Density-matrix bounds for trans-diazene (HNNH) as the orbital space grows

The model geometry is planar C2h, with these bond lengths in Å: N1–N2 1.23; N1–H1, N2–H2 1.04. Angle: H1–N1–N2 107°. Dihedral: H1–N1–N2–H2 180°. H(M) is the Coulomb Hamiltonian of 10 electrons in the 5 highest filled orbitals of restricted Hartree–Fock/cc-pVDZ and the first M − 5 of their MP2 natural virtual orbitals, with 3 inner orbitals (2 ag, 1 bu) kept full. This finite model is defined by its integrals in double precision, and its lower bounds say nothing about the continuum.

Orbitals (C2h labels; main atomic weights; outer means beyond the valence shells):
1 (bu): σ(N–H); N 2s 42%, N 2p 30%
2 (ag): σ(N–H, N–N); N 2p 69%, H 1s 27%
3 (bu): in-plane π(N1–N2); N 2p 78%, N 2s 18%
4 (au): π(N1–N2); N 2p 99%
5 (ag): in-plane π*(N1–N2); N 2p 73%, N 2s 15%
6 (bg): π*(N1–N2); N 2p 99%
7 (bu): σ*(N1–N2); N 2p 67%, H 1s 17%
8 (ag): σ*(N–H); H 1s 43%, N 2p 35%, non-valence 14%
9 (bu): partly outer N p
10 (ag): outer
11 (bu): partly outer

E(M) is its lowest singlet eigenvalue, in millihartree (mEh) from the Hartree–Fock determinant Φ, at −110.0075 hartree. How tight are the lower bounds at M = 6, 7, 8, 9 and 11, and does a bound for one space hold in the next?

Energy bounds are rounded outwards (lower ones down, upper ones up), and the tabulated MP2, CCSD and CCSD(T) energies towards E. The gaps and percentages that follow come from the printed numbers, and are rounded up where marked ≤.

⟨H⟩ is linear in the one- and two-electron density matrices (the moments), so its minimum under conditions that every state obeys is a lower bound, here certified in interval arithmetic. The minimizing moments are called the optimum. With annihilators a, occupations n = a†a and their total N, ⟨B†B⟩ ≥ 0 for any linear combination B of monomials aa (D), a†a† (Q) or a†a (G). For aaa (T1) or a†aa (T2), the three-electron terms cancel in ⟨B†B + BB†⟩ ≥ 0. The moments are spin-invariant, and obey the sum rules ⟨X(N − 10)⟩ = ⟨XS_z⟩ = 0 for X = 1 or a†a.

The MP2 occupations of orbitals 6 to 11 are 0.056, 0.024, 0.020, 0.015, 0.010, 0.010. Full CI gives the trial states Ψ, which are numerically exact.
M | determinants | totally symmetric singlet functions | distinct moments | E ≤
6 | C(6,5)² = 36 | 8 | 117 | −40.6274
7 | C(7,5)² = 441 | 59 | 203 | −66.3161
8 | C(8,5)² = 3,136 | 320 | 334 | −88.027
9 | C(9,5)² = 15,876 | 1,402 | 528 | −114.124
11 | C(11,5)² = 213,444 | 15,724 | 1,183 | −152.21

Lower bounds, each with its gap over the correlation energy −E(M) and its seconds (– was not run):
M | DQ | DQG | DQG+T1 | DQG+T1+T2
6 | −40.6275 (≤ 0.00025%, 0.02) | −40.6275 (≤ 0.00025%, 0.04) | −40.6275 (≤ 0.00025%, 0.06) | −40.6275 (≤ 0.00025%, 0.2)
7 | −193.8 (192%, 0.03) | −68.99 (4.0%, 0.06) | −68.40 (3.1%, 0.1) | −66.3788 (0.095%, 0.6)
8 | −434 (393%, 0.05) | −98.18 (12%, 0.09) | −94.64 (7.5%, 0.2) | −88.299 (0.31%, 1.7)
9 | −905 (693%, 0.1) | −127.26 (12%, 0.3) | −120.56 (5.6%, 0.7) | −114.564 (0.39%, 4.1)
11 | −1742 (1044%, 0.6) | −185.5 (22%, 1) | −167.61 (10%, 2.6) | –
At M = 6 there are only two holes, for which Q is exact.

At M = 7 (moments are uncertified), the DQG optimum violates T1, for example on orbitals 2 [σ(N–H, N–N)], 4 [π(N1–N2)], 5 [in-plane π*(N1–N2)], 6 [π*(N1–N2)] and 7 [σ*(N1–N2)]. Take B₁ = a₅↑a₂↓a₂↑, B₂ = a₅↑a₄↓a₄↑, B₃ = a₆↓a₆↑a₅↑ and B₄ = a₇↓a₇↑a₅↑ (braces are anticommutators).
rounded mean of | Ψ | DQG
{B₁†, B₁} = n₂↑n₂↓n₅↑ + (1−n₂↑)(1−n₂↓)(1−n₅↑) = 1 − n₂↑ − n₂↓ − n₅↑ + n₂↑n₂↓ + n₂↑n₅↑ + n₂↓n₅↑ | 0.98648 | 0.98604
{B₂†, B₂} = n₄↑n₄↓n₅↑ + (1−n₄↑)(1−n₄↓)(1−n₅↑) | 0.95712 | 0.95477
{B₃†, B₃} = n₅↑n₆↑n₆↓ + (1−n₅↑)(1−n₆↑)(1−n₆↓) | 0.03380 | 0.03608
{B₄†, B₄} = n₅↑n₇↑n₇↓ + (1−n₅↑)(1−n₇↑)(1−n₇↓) | 0.00410 | 0.00421
{B₁†, B₂} = [n₅↑ + (1−n₅↑)]a†₂↑a†₂↓a₄↓a₄↑ = a†₂↑a†₂↓a₄↓a₄↑ | 0.00260 | 0.00210
{B₁†, B₃} = [n₅↑ + (1−n₅↑)]a†₂↑a†₂↓a₆↓a₆↑ = a†₂↑a†₂↓a₆↓a₆↑ | −0.01296 | −0.01052
{B₁†, B₄} = [n₅↑ + (1−n₅↑)]a†₂↑a†₂↓a₇↓a₇↑ = a†₂↑a†₂↓a₇↓a₇↑ | −0.04495 | −0.05171
{B₂†, B₃} = [n₅↑ + (1−n₅↑)]a†₄↑a†₄↓a₆↓a₆↑ = a†₄↑a†₄↓a₆↓a₆↑ | −0.17141 | −0.17729
{B₂†, B₄} = [n₅↑ + (1−n₅↑)]a†₄↑a†₄↓a₇↓a₇↑ = a†₄↑a†₄↓a₇↓a₇↑ | −0.00746 | −0.00330
{B₃†, B₄} = [n₅↑ + (1−n₅↑)]a†₆↑a†₆↓a₇↓a₇↑ = a†₆↑a†₆↓a₇↓a₇↑ | 0.00381 | 0.00368
For B = B₁ − 3B₂ − 15B₃ + 20B₄, the last column gives ⟨B†B + BB†⟩ = 0.98604 + 9×0.95477 + 225×0.03608 + 400×0.00421 − 6×0.00210 + 30×0.01052 − 40×0.05171 − 90×0.17729 + 120×0.00330 − 600×0.00368 = −0.15253, against 0.60306 in Ψ. Alone, this 4×4 block gains next to nothing.

At M = 7, the DQG optimum violates T2, for example on orbitals 4 [π(N1–N2)], 6 [π*(N1–N2)] and 7 [σ*(N1–N2)]. Take B₁ = a†₄↓a₇↑a₆↑, B₂ = a†₆↓a₇↑a₄↑ and B₃ = a†₇↓a₆↑a₄↑.
rounded mean of | Ψ | DQG
{B₁†, B₁} = (1−n₄↓)n₆↑n₇↑ + n₄↓(1−n₆↑)(1−n₇↑) = n₄↓ − n₄↓n₆↑ − n₄↓n₇↑ + n₆↑n₇↑ | 0.95242 | 0.95110
{B₂†, B₂} = n₄↑(1−n₆↓)n₇↑ + (1−n₄↑)n₆↓(1−n₇↑) | 0.03404 | 0.03568
{B₃†, B₃} = n₄↑n₆↑(1−n₇↓) + (1−n₄↑)(1−n₆↑)n₇↓ | 0.00348 | 0.00261
{B₁†, B₂} = −[n₇↑ + (1−n₇↑)]a†₆↑a†₆↓a₄↓a₄↑ = −a†₆↑a†₆↓a₄↓a₄↑ | 0.17141 | 0.17729
{B₁†, B₃} = [n₆↑ + (1−n₆↑)]a†₇↑a†₇↓a₄↓a₄↑ = a†₇↑a†₇↓a₄↓a₄↑ | −0.00746 | −0.00330
{B₂†, B₃} = −[n₄↑ + (1−n₄↑)]a†₇↑a†₇↓a₆↓a₆↑ = −a†₇↑a†₇↓a₆↓a₆↑ | −0.00381 | −0.00368
For B = B₁ − 5B₂ − 5B₃, the last column gives ⟨B†B + BB†⟩ = 0.95110 + 25×0.03568 + 25×0.00261 − 10×0.17729 + 10×0.00330 − 50×0.00368 = −0.01555, against 0.06042 in Ψ. Alone, this 3×3 block gains next to nothing.

At M = 8, the DQG optimum violates T1, for example on orbitals 2 [σ(N–H, N–N)], 3 [in-plane π(N1–N2)], 5 [in-plane π*(N1–N2)], 7 [σ*(N1–N2)] and 8 [σ*(N–H)]. Take B₁ = a₇↑a₅↑a₃↑, B₂ = a₈↑a₅↑a₂↑ and B₃ = a₇↑a₃↑a₂↑.
rounded mean of | Ψ | DQG
{B₁†, B₁} = n₃↑n₅↑n₇↑ + (1−n₃↑)(1−n₅↑)(1−n₇↑) = 1 − n₃↑ − n₅↑ − n₇↑ + n₃↑n₅↑ + n₃↑n₇↑ + n₅↑n₇↑ | 0.0070 | 0.0065
{B₂†, B₂} = n₂↑n₅↑n₈↑ + (1−n₂↑)(1−n₅↑)(1−n₈↑) | 0.0036 | 0.0024
{B₃†, B₃} = n₂↑n₃↑n₇↑ + (1−n₂↑)(1−n₃↑)(1−n₇↑) | 0.0029 | 0.0023
{B₁†, B₂} = [n₅↑ + (1−n₅↑)]a†₃↑a†₇↑a₈↑a₂↑ = a†₃↑a†₇↑a₈↑a₂↑ | −0.0032 | −0.0036
{B₁†, B₃} = −[n₃↑n₇↑ − (1−n₃↑)(1−n₇↑)]a†₅↑a₂↑ = (1 − n₃↑ − n₇↑)a†₅↑a₂↑ | −0.0029 | −0.0037
{B₂†, B₃} = [n₂↑ + (1−n₂↑)]a†₅↑a†₈↑a₇↑a₃↑ = a†₅↑a†₈↑a₇↑a₃↑ | 0.0009 | 0.0005
For B = B₁ + B₂ + B₃, the last column gives ⟨B†B + BB†⟩ = 0.0065 + 0.0024 + 0.0023 − 2×0.0036 − 2×0.0037 + 2×0.0005 = −0.0024, against 0.0031 in Ψ. Alone, this 3×3 block gives E ≥ −98.05, closing 1.3% of the gap.

At M = 8, the DQG optimum violates T2, for example on orbitals 2 [σ(N–H, N–N)], 5 [in-plane π*(N1–N2)], 6 [π*(N1–N2)] and 7 [σ*(N1–N2)]. Take B₁ = a†₅↓a₇↑a₆↑, B₂ = a†₆↓a₇↑a₅↑ and B₃ = a†₆↓a₇↑a₂↑.
rounded mean of | Ψ | DQG
{B₁†, B₁} = (1−n₅↓)n₆↑n₇↑ + n₅↓(1−n₆↑)(1−n₇↑) = n₅↓ − n₅↓n₆↑ − n₅↓n₇↑ + n₆↑n₇↑ | 0.9505 | 0.9453
{B₂†, B₂} = n₅↑(1−n₆↓)n₇↑ + (1−n₅↑)n₆↓(1−n₇↑) | 0.0068 | 0.0069
{B₃†, B₃} = n₂↑(1−n₆↓)n₇↑ + (1−n₂↑)n₆↓(1−n₇↑) | 0.0033 | 0.0015
{B₁†, B₂} = −[n₇↑ + (1−n₇↑)]a†₆↑a†₆↓a₅↓a₅↑ = −a†₆↑a†₆↓a₅↓a₅↑ | 0.0319 | 0.0519
{B₁†, B₃} = −[n₇↑ + (1−n₇↑)]a†₆↑a†₆↓a₅↓a₂↑ = −a†₆↑a†₆↓a₅↓a₂↑ | −0.0107 | −0.0142
{B₂†, B₃} = [(1−n₆↓)n₇↑ − n₆↓(1−n₇↑)]a†₅↑a₂↑ = −(n₆↓ − n₇↑)a†₅↑a₂↑ | 0.0013 | 0.0029
For B = B₁ − 9B₂ + 13B₃, the last column gives ⟨B†B + BB†⟩ = 0.9453 + 81×0.0069 + 169×0.0015 − 18×0.0519 − 26×0.0142 − 234×0.0029 = −0.2243, against 0.9024 in Ψ. Alone, this 3×3 block gives E ≥ −98.12, closing 0.6% of the gap.

The best bounds enclose the fall in E at each step. The last two columns name the first trial state that lies below the smaller space's lower bound.
step | at least | at most | undercuts DQG | undercuts DQ
6 → 7 | −40.6275 − (−66.3161) = 25.6886 | −40.6274 − (−66.3788) = 25.7514 | M = 7 | M = 7
7 → 8 | −66.3788 − (−88.027) = 21.6482 | −66.3161 − (−88.299) = 21.9829 | M = 8 | none here
8 → 9 | −88.299 − (−114.124) = 25.825 | −88.027 − (−114.564) = 26.537 | M = 9 | none here
9 → 11 | −114.564 − (−152.21) = 37.646 | −114.124 − (−167.61) = 53.486 | M = 11 | none here
So a bound does not carry over: the best one for M = 6, 7, 8 or 9 is provably false in the next space.

Floating-point approximations, and the side of E(M) on which the bounds put them:
M | MP2 | CCSD | CCSD(T)
6 | −23.8 above | −40.6275 undecided | −40.6275 undecided
7 | −52.1 above | −65.79 above | −66.09 above
8 | −73.3 above | −87.09 above | −87.65 above
9 | −96.9 above | −112.88 above | −113.55 above
11 | −135.2 above | −150.2 above | −151.37 above
With all 30 virtual orbitals, MP2 gives −265.1.